Ground-state phase diagram of the Ising model on the centred rectangular lattice

The infinite centred rectangular lattice consists of the integer points (x, y) with x + y even, with metric R² = x² + 2y². Each site has a spin σ = ±1, and H = Σ J σᵢσⱼ, counting each pair once, with couplings labelled by symmetry class.

class | R² | example | pairs per site
1 | 3 | (0,0) to (1,1) | 2
4 | 11 | (0,0) to (3,1) | 2
6 | 16 | (0,0) to (4,0) | 1

Bound the ground-state energy per site, E₀, for all real J₁, J₄ and J₆.

With spatial averages C = ⟨σᵢσⱼ⟩, the energy per site is E = 2J₁C₁ + 2J₄C₄ + J₆C₆. An inequality that holds in every state of a small cluster can be averaged over all the cluster's symmetry images. That makes it a linear constraint on these moments in any configuration, periodic or not. Below, a, b, c, … are the values on a cluster's sites, in order, and brackets give the classes of their pairs.

On the triangle a (0,0), b (4,0), c (1,1) [ac in class 1; bc in 4; ab in 6], ⟨(a+b−c)²⟩ = 3 − 2C₁ − 2C₄ + 2C₆ ≥ 1, as the sum is odd, so L₁ = 1 − C₁ − C₄ + C₆ ≥ 0.
On the sites of L₁, (b+c−a)² ≥ 1 gives L₂ = 1 − C₁ + C₄ − C₆ ≥ 0.
On the sites of L₁, (a−b+c)² ≥ 1 gives L₃ = 1 + C₁ − C₄ − C₆ ≥ 0.
On the sites of L₁, (a+b+c)² ≥ 1 gives L₄ = 1 + C₁ + C₄ + C₆ ≥ 0.
On the parallelogram a (2,0), b (1,1), c (0,0), d (−1,1) [ab, bc, cd in 1; da in 4], one of a = b, b = c, c = d, d ≠ a must fail. Their failure rates obey 3(1 − C₁)/2 + (1 + C₄)/2 ≥ 1, or L₅ = 2 − 3C₁ + C₄ ≥ 0.
On the parallelogram a (2,0), b (−1,1), c (0,0), d (1,1) [bc, cd, da in 1; ab in 4], one of a = b, b ≠ c, c ≠ d, d ≠ a must fail. Their failure rates obey (1 − C₄)/2 + 3(1 + C₁)/2 ≥ 1, or L₆ = 2 + 3C₁ − C₄ ≥ 0.

These enclose a polytope with 6 vertices. As E is linear, its least value at a vertex bounds E₀ from below.

vertex | k with Lₖ = 0 | C₁ | C₄ | C₆ | E
I | 1, 2, 3, 5 | 1 | 1 | 1 | 2J₁ + 2J₄ + J₆
II | 2, 3, 4, 6 | −1 | −1 | 1 | J₆ − 2J₁ − 2J₄
III | 1, 3, 6 | −1/3 | 1 | −1/3 | (6J₄ − 2J₁ − J₆)/3
IV | 1, 4, 5 | 1/2 | −1/2 | −1 | J₁ − J₄ − J₆
V | 1, 4, 6 | −1/2 | 1/2 | −1 | J₄ − J₁ − J₆
VI | 2, 4, 5 | 1/3 | −1 | −1/3 | (2J₁ − 6J₄ − J₆)/3

Periodic structures realize these:
I: σ = +1 everywhere.
II: σ = −1 only where x ≡ 0 mod 2 (2-site cell).
III: σ = −1 only where x ≡ 0 mod 3 (3-site cell).
IV: σ = −1 only where x − y ≡ 0, 2 mod 8 (4-site cell).
V: σ = −1 only where 3x − y ≡ 0, 2 mod 8 (4-site cell).
VI: σ = −1 only where x ≡ 0, 1, 2 mod 6 (6-site cell).

As all 6 are realized, the bound is always exact. A realized vertex is a ground state wherever no adjacent vertex (in brackets) is lower:
I: J₁ + J₄ ≤ 0 (II), 2J₁ + J₆ ≤ 0 (III), J₁ + 3J₄ + 2J₆ ≤ 0 (IV), J₁ + 3J₄ + J₆ ≤ 0 (VI).
II: J₁ + J₄ ≥ 0 (I), J₁ + 3J₄ ≥ J₆ (III), J₁ + 3J₄ ≥ 2J₆ (V), 2J₁ ≥ J₆ (VI).
III: 2J₁ + J₆ ≥ 0 (I), J₆ ≥ J₁ + 3J₄ (II), J₁ + 3J₄ + 2J₆ ≤ 0 (V).
IV: J₁ + 3J₄ + 2J₆ ≥ 0 (I), J₄ ≥ J₁ (V), 2J₆ ≥ J₁ + 3J₄ (VI).
V: 2J₆ ≥ J₁ + 3J₄ (II), J₁ + 3J₄ + 2J₆ ≥ 0 (III), J₁ ≥ J₄ (IV).
VI: J₁ + 3J₄ + J₆ ≥ 0 (I), J₆ ≥ 2J₁ (II), J₁ + 3J₄ ≥ 2J₆ (IV).

The last table starts from the box in which each moment has its own range, and admits the Lₖ by cluster size. It counts the region's vertices and those that a structure realizes. The searches whose results were kept took 0.4 s.

inequalities | vertices | realized | relative volume
none | 8 | 2 | 3.60
up to 3 sites | 4 | 2 | 1.20
up to 4 sites | 6 | 6 | 1.00